Enclosing the natural occupation numbers of disulfane

Disulfane, HSSH, is a chain H–S–S–H with dihedral angle τ (0° is cis), with its middle bond along z. It has S–H = 1.36 Å, S–S = 2.10 Å, ∠HSS = 98° and τ = 90°. Ĥ is the Coulomb Hamiltonian of 14 electrons (20 more are frozen) in 10 orbitals: 6a² 6b² 7a² 7b² 8a² 8b² 9a² of Hartree–Fock (RHF) in cc-pVDZ, and the 3 virtual combinations closest to the STO-3G space. Its rounded integrals define a finite-basis problem, not the continuum one. Energies are in mEh, with totals counted from E(RHF) = −796.223 Eh. The Fock levels are 6a −1049 (89% on S), 6b −886 (79% on S), 7a −590 (65% on S), 7b −546 (76% on S), 8a −473 (100% on S), 8b −385 (95% on S), 9a −382 (96% on S), 9b 221 (100% on S), 10a 388 and 10b 391 (51% on H). Percentages are uncertified weights of orbitals on sets of like atoms and, below, of vectors in excitations i → a of the RHF determinant (only the largest are listed).

ψ is the lowest of 2500 ¹A states (in C₂), and n₁ ≥ … ≥ n₁₀ are the eigenvalues of its spin-summed one-electron density matrix. Given sharp floors L under its energy and β under the next level, bound them from the energies E and occupations of trial states φ: the normalized Møller–Plesset wavefunctions through a given order. Bounds are rounded outwards. Widths are taken from the printed bounds; other table entries, intermediate steps and diagnostics use unrounded values.

As an exception, sums of occupations come from their rounded bounds. The margin (±) from Weyl's inequality is rounded up.

The second ¹A level (92% 8b → 9b), rounded down, is β = 218. A verified Cholesky factorization of Ĥ − β plus a rank-one term proves that only ψ lies below it (this step needs the whole matrix, and is not timed below). A converged Temple bound gives L ≈ −55.3171. By Eckart, the angle between φ and ψ has sin²θ ≤ (E − L)/(β − L). Half of any orbital's occupation is a probability, sin²α, and no measurement separates two states by more than their angle, so α moves by at most θ. By min–max this holds for each n_k.

Order 2 lies 1.2079 above L, so θ ≤ arcsin √(1.2079/273.317) ≈ 0.06653. Its n₈ = 0.0284 has α = 0.1195, so ψ's lies between 2 sin²(0.1195 − θ) and 2 sin²(0.1195 + θ), in [0.005, 0.069]. Its n₇ = 1.9760 has α = 1.4610, so ψ's lies between 2 sin²(1.4610 − θ) and 2 sin²(1.4610 + θ), in [1.938, 1.997]. Weyl's inequality with the trace distance gives only n₈ = 0.0284 ± 0.133, which does not even prove it positive. The last column divides by the uncertified true n₈ = 0.0367.
φ | dimension | ms to find φ | E − L | θ ≤ | true θ (uncertified) | n₇ of φ | of ψ | n₈ of φ | of ψ | width/n₈
RHF | 1 | <0.1 | 55.3 | 0.467 | 0.21 | 2 | [1.595, 2] | 0 | [0, 0.405] | 11
order 1 | 132 | 5 | 6.97 | 0.161 | 0.081 | 1.9862 | [1.883, 2] | 0.0172 | [0, 0.126] | 3.4
order 2 | 1514 | 9 | 1.21 | 0.0666 | 0.034 | 1.9760 | [1.938, 1.997] | 0.0284 | [0.005, 0.069] | 1.7
order 3 | 2500 | 13 | 0.234 | 0.0293 | 0.015 | 1.9714 | [1.955, 1.984] | 0.0332 | [0.019, 0.050] | 0.84
order 4 | 2500 | 16 | 0.0473 | 0.0132 | 0.0067 | 1.9694 | [1.962, 1.976] | 0.0352 | [0.028, 0.043] | 0.41
order 6 | 2500 | 22 | 0.00203 | 0.00273 | 0.0014 | 1.9682 | [1.9668, 1.9696] | 0.0364 | [0.0350, 0.0380] | 0.082
order 8 | 2500 | 27 | 9.05×10⁻⁵ | 0.000576 | 0.00029 | 1.9680 | [1.96768, 1.96826] | 0.0367 | [0.03634, 0.03697] | 0.017

With order 8's θ ≤ 0.000576:
occupation | φ's natural orbital | in φ | α | in ψ
n₁ | 61% 9a | 1.99848 | 1.54326 | [1.99841, 1.99855]
n₂ | 78% 8b | 1.99845 | 1.54299 | [1.99838, 1.99852]
n₃ | 78% 6a | 1.99753 | 1.53566 | [1.99744, 1.99762]
n₄ | 79% 6b | 1.99603 | 1.52625 | [1.99593, 1.99614]
n₅ | 55% 7a | 1.97554 | 1.45998 | [1.97528, 1.97580]
n₆ | 67% 7b | 1.97541 | 1.45969 | [1.97515, 1.97567]
n₇ | 59% 8a | 1.96797 | 1.44391 | [1.96768, 1.96826]
n₈ | 100% 9b | 0.03666 | 0.13580 | [0.03634, 0.03697]
n₉ | 100% 10a | 0.02711 | 0.11668 | [0.02684, 0.02738]
n₁₀ | 100% 10b | 0.02681 | 0.11604 | [0.02654, 0.02708]

The weak occupations, from n₈ on, add up to [0.0897, 0.0915], while 14 less the others gives [0.0894, 0.0918]. Between 0.02 and 1.98, a common rule for choosing active orbitals, lie n₅ to n₁₀, and provably no others. Lowering L by 0.1 would widen n₈ to [0.027, 0.048], by 1 to [0.011, 0.077] and by 10 to [0, 0.204].

Varying S–S, with new orbitals, order 8 gives:
S–S | E − L | β − L | θ ≤ | n₇ of φ | of ψ | n₈ of φ | of ψ
1.80 Å | 5.41×10⁻⁵ | 397 | 0.000370 | 1.9752 (7a) | [1.97503, 1.97537] | 0.0275 (10a) | [0.02737, 0.02772]
2.10 Å | 9.05×10⁻⁵ | 273 | 0.000576 | 1.9680 (8a) | [1.96768, 1.96826] | 0.0367 (9b) | [0.03634, 0.03697]
2.50 Å | 0.000389 | 149 | 0.00162 | 1.9098 (8a) | [1.9084, 1.9112] | 0.0954 (9b) | [0.0939, 0.0968]
2.80 Å | 0.000827 | 96 | 0.00294 | 1.8325 (9a) | [1.8292, 1.8358] | 0.1721 (9b) | [0.1688, 0.1755]
3.40 Å | 0.00217 | 47 | 0.00677 | 1.6333 (9a) | [1.622, 1.644] | 0.3697 (9b) | [0.359, 0.381]

So n₈ rises at each step from 1.80 Å to 3.40 Å.